What does it cost to align the spins of Lu⁷⁺?

The lutetium ion Lu⁷⁺ has 64 electrons and a fixed nucleus, with H = Σᵢ(−½∇ᵢ² − 71/rᵢ) + W (continuum, nonrelativistic, atomic units), where W sums 1/rᵢⱼ over 2016 pairs. Bound the lowest energy E(S) at total spin S = 0, 5, 10, 14, 19, 24, 27, 31 and 32, and compare it with the ground state's, E₀.

Bounds, including those on the percentage cost of full polarization, are rounded outwards (lower ones down, upper ones up). Gaps and percentages come from the printed numbers.

The Hartree–Fock determinant [Kr] 4d¹⁰ 4f¹² 5s² 5p⁴ ⁵I gives E₀ ≤ −13838. A multiplet of spin S or more has a component with 32 + S electrons up and 32 − S down, which fill levels separately. Without W, shell n holds n² of each at −2520.5/n²:

S | up, by shell | down, by shell | Σ 1/(2n²) | E(S) ≥
0 | 1 + 4 + 9 + 16 + 2 | 1 + 4 + 9 + 16 + 2 | 102/25 | −20568
5 | 1 + 4 + 9 + 16 + 7 | 1 + 4 + 9 + 13 | 3237/800 | −20398
10 | 1 + 4 + 9 + 16 + 12 | 1 + 4 + 9 + 8 | 399/100 | −20114
14 | 1 + 4 + 9 + 16 + 16 | 1 + 4 + 9 + 4 | 789/200 | −19887
19 | 1 + 4 + 9 + 16 + 21 | 1 + 4 + 8 | 1739/450 | −19481
24 | 1 + 4 + 9 + 16 + 25 + 1 | 1 + 4 + 3 | 265/72 | −18554
27 | 1 + 4 + 9 + 16 + 25 + 4 | 1 + 4 | 32/9 | −17924
31 | 1 + 4 + 9 + 16 + 25 + 8 | 1 | 28/9 | −15684
32 | 1 + 4 + 9 + 16 + 25 + 9 | 0 | 21/8 | −13233

This already excludes S = 32 for the ground state. Smearing the 64 electrons to Gaussians of width s lowers their repulsion, and their difference from a screening charge (charges q shaped like exp(−r²/a²)) has a positive Coulomb energy. Dropping that square gives Onsager's inequality W ≥ Σᵢu(rᵢ) − D, with u(r) = maxₛ[Σq erf(r/√(a² + s²))/r − 1/(√(2π)s)] and D = ΣΣqq′/√(π(a² + a′²)). That leaves independent electrons, whose lowest levels we add up. In −½∇² − 71/r + u with no condition on the spin, (q, a) = (2.2, 0.023), (7.8, 0.072), (18.5, 0.19), (34.4, 0.54) gives D ≤ 5279.62 and, per electron, the lower bounds 1s² −2175.22, 2s² −361.24, 2p⁶ −347.22, 3s² −85.43, 3p⁶ −78.73, 3d¹⁰ −65.92, 4s² −20.42, 4p⁶ −17.59, 4d¹⁰ −12.36, 5s² −6.25, 4f¹⁴ −5.51, 5p² −5.38, so E₀ ≥ −8829.06 − 5279.62 ≥ −14109.

Refitting the screening for each S, and taking a determinant of that spin, brackets each excitation energy:

S | determinant | E(S) ≤ | E(S) ≥ | E(S) − E₀
0 | [Kr] 4d¹⁰ 4f¹⁴ 5s² 5p² | −13837 | −14109 | 0 to 272
5 | [Kr] 4d¹⁰ 4f¹⁰ 5s² 5p³ 5d³ | −13834 | −14102 | 0 to 275
10 | [Kr] 4d⁹ 4f⁷ 5s 5p³ 5d⁵ 6s 6p² | −13811 | −14073 | 0 to 298
14 | [Kr] 4d⁵ 4f⁷ 5s 5p³ 5d⁵ 5f⁶ 6s | −13760 | −14015 | 0 to 349
19 | [Ar] 3d⁹ 4s 4p³ 4d⁵ 4f⁷ 5s 5p³ 5d⁵ 5f⁷ 6s 6p³ 6d | −13608 | −13849 | 0 to 501
24 | [Ne] 3s² 3p⁵ 3d⁵ 4s 4p³ 4d⁵ 4f⁷ 5s 5p³ 5d⁵ 5f⁷ 5g 6s 6p³ 6d⁵ | −13203 | −13420 | 418 to 906
27 | [Ne] 3s 3p³ 3d⁵ 4s 4p³ 4d⁵ 4f⁷ 5s 5p³ 5d⁵ 5f⁷ 5g⁴ 6s 6p³ 6d⁵ | −12903 | −13103 | 735 to 1206
31 | 1s² 2s 2p³ 3s 3p³ 3d⁵ 4s 4p³ 4d⁵ 4f⁷ 5s 5p³ 5d⁵ 5f⁷ 5g⁸ 6s 6p³ 6d⁵ | −11333 | −11488 | 2350 to 2776
32 | 1s 2s 2p³ 3s 3p³ 3d⁵ 4s 4p³ 4d⁵ 4f⁷ 5s 5p³ 5d⁵ 5f⁷ 5g⁹ 6s 6p³ 6d⁵ | −9081 | −9209 | 4629 to 5028

Here are the certificates for four of these rows. For S = 19, (q, a) = (3.1, 0.027), (11.6, 0.096), (23.2, 0.27), (25.3, 0.97) and D ≤ 4614.12 (the unrounded sum of self-energies near 142, 559, 795, 263 and cross terms near 407, 299, 91.2, 1060, 340, 658). For S = 24, (q, a) = (2.9, 0.026), (10, 0.088), (22.1, 0.28), (28, 0.99) and D ≤ 4146.70 (the unrounded sum of self-energies near 129, 453, 696, 316 and cross terms near 357, 257, 92.5, 850, 318, 679). For S = 31, (q, a) = (2.7, 0.027), (8.5, 0.11), (21.3, 0.33), (30.6, 0.94) and D ≤ 3475.02 (the unrounded sum of self-energies near 108, 262, 548, 397 and cross terms near 229, 196, 99.1, 587, 310, 738). For S = 32, (q, a) = (3.1, 0.043), (11.4, 0.15), (21.7, 0.41), (27.1, 1) and D ≤ 3318.46 (the unrounded sum of self-energies near 89.2, 346, 458, 293 and cross terms near 256, 184, 94.7, 639, 345, 614). Lower bounds on the filled levels:

subshell | S = 19 | S = 24 | S = 31 | S = 32
1s | 1↑ 1↓ −2191.70 | 1↑ 1↓ −2209.92 | 1↑ 1↓ −2267.03 | 1↑ −2296.85
2s | 1↑ 1↓ −376.65 | 1↑ 1↓ −393.55 | 1↑ −429.27 | 1↑ −439.69
2p | 3↑ 3↓ −362.87 | 3↑ 3↓ −380.23 | 3↑ −419.96 | 3↑ −432.49
3s | 1↑ 1↓ −99.04 | 1↑ 1↓ −109.98 | 1↑ −126.25 | 1↑ −129.78
3p | 3↑ 3↓ −92.47 | 3↑ 2↓ −103.89 | 3↑ −121.52 | 3↑ −125.55
3d | 5↑ 4↓ −79.96 | 5↑ −92.70 | 5↑ −112.93 | 5↑ −117.24
4s | 1↑ −30.33 | 1↑ −35.37 | 1↑ −40.98 | 1↑ −42.22
4p | 3↑ −27.46 | 3↑ −32.57 | 3↑ −38.52 | 3↑ −39.91
4d | 5↑ −22.15 | 5↑ −27.47 | 5↑ −33.98 | 5↑ −35.40
4f | 7↑ −15.23 | 7↑ −20.86 | 7↑ −27.65 | 7↑ −28.91
5s | 1↑ −10.04 | 1↑ −12.01 | 1↑ −13.44 | 1↑ −13.76
5p | 3↑ −8.84 | 3↑ −10.77 | 3↑ −12.25 | 3↑ −12.59
5d | 5↑ −6.73 | 5↑ −8.56 | 5↑ −10.04 | 5↑ −10.36
5f | 7↑ −4.24 | 7↑ −5.84 | 7↑ −7.04 | 7↑ −7.24
5g | empty | 1↑ −3.07 | 8↑ −3.45 | 9↑ −3.53
6s | 1↑ −4.04 | 1↑ −4.65 | 1↑ −4.94 | 1↑ −5.00
6p | 3↑ −3.60 | 3↑ −4.17 | 3↑ −4.46 | 3↑ −4.52
6d | 1↑ −2.87 | 5↑ −3.35 | 5↑ −3.60 | 5↑ −3.64

So E(19) ≥ −9234.13 − 4614.12 ≥ −13849, E(24) ≥ −9272.66 − 4146.70 ≥ −13420, E(31) ≥ −8012.25 − 3475.02 ≥ −11488 and E(32) ≥ −5890.50 − 3318.46 ≥ −9209. As −13420 > −13838, every ground state of Lu⁷⁺ has S ≤ 23. S = 19 is not excluded: its determinant is 230 above the best one, but its gap is 241. Between neighbouring rows the bounds prove E(19) < E(24), E(24) < E(27), E(27) < E(31) and E(31) < E(32).

Each gap, split by evaluating the steps in the determinant, against its exchange energy X (uncertified):

S | gap | smearing loss | dropped square | the rest | X | gap/X
0 | 272 | 117 | 152 | 3 | 280 | 0.97
5 | 268 | 116 | 149 | 3 | 279 | 0.96
10 | 262 | 113 | 146 | 3 | 276 | 0.95
14 | 255 | 110 | 142 | 3 | 275 | 0.93
19 | 241 | 103 | 136 | 2 | 271 | 0.89
24 | 217 | 91 | 123 | 3 | 259 | 0.84
27 | 200 | 83 | 114 | 3 | 258 | 0.78
31 | 155 | 62 | 90 | 3 | 239 | 0.65
32 | 128 | 47 | 79 | 2 | 222 | 0.58

From S = 0 to 32 the antiparallel pairs, which no Fermi hole keeps apart, go from 1024 to 0, and the smearing loss from 42% to 21% of X. Full polarization costs between 33.4% and 35.7% of the total binding energy.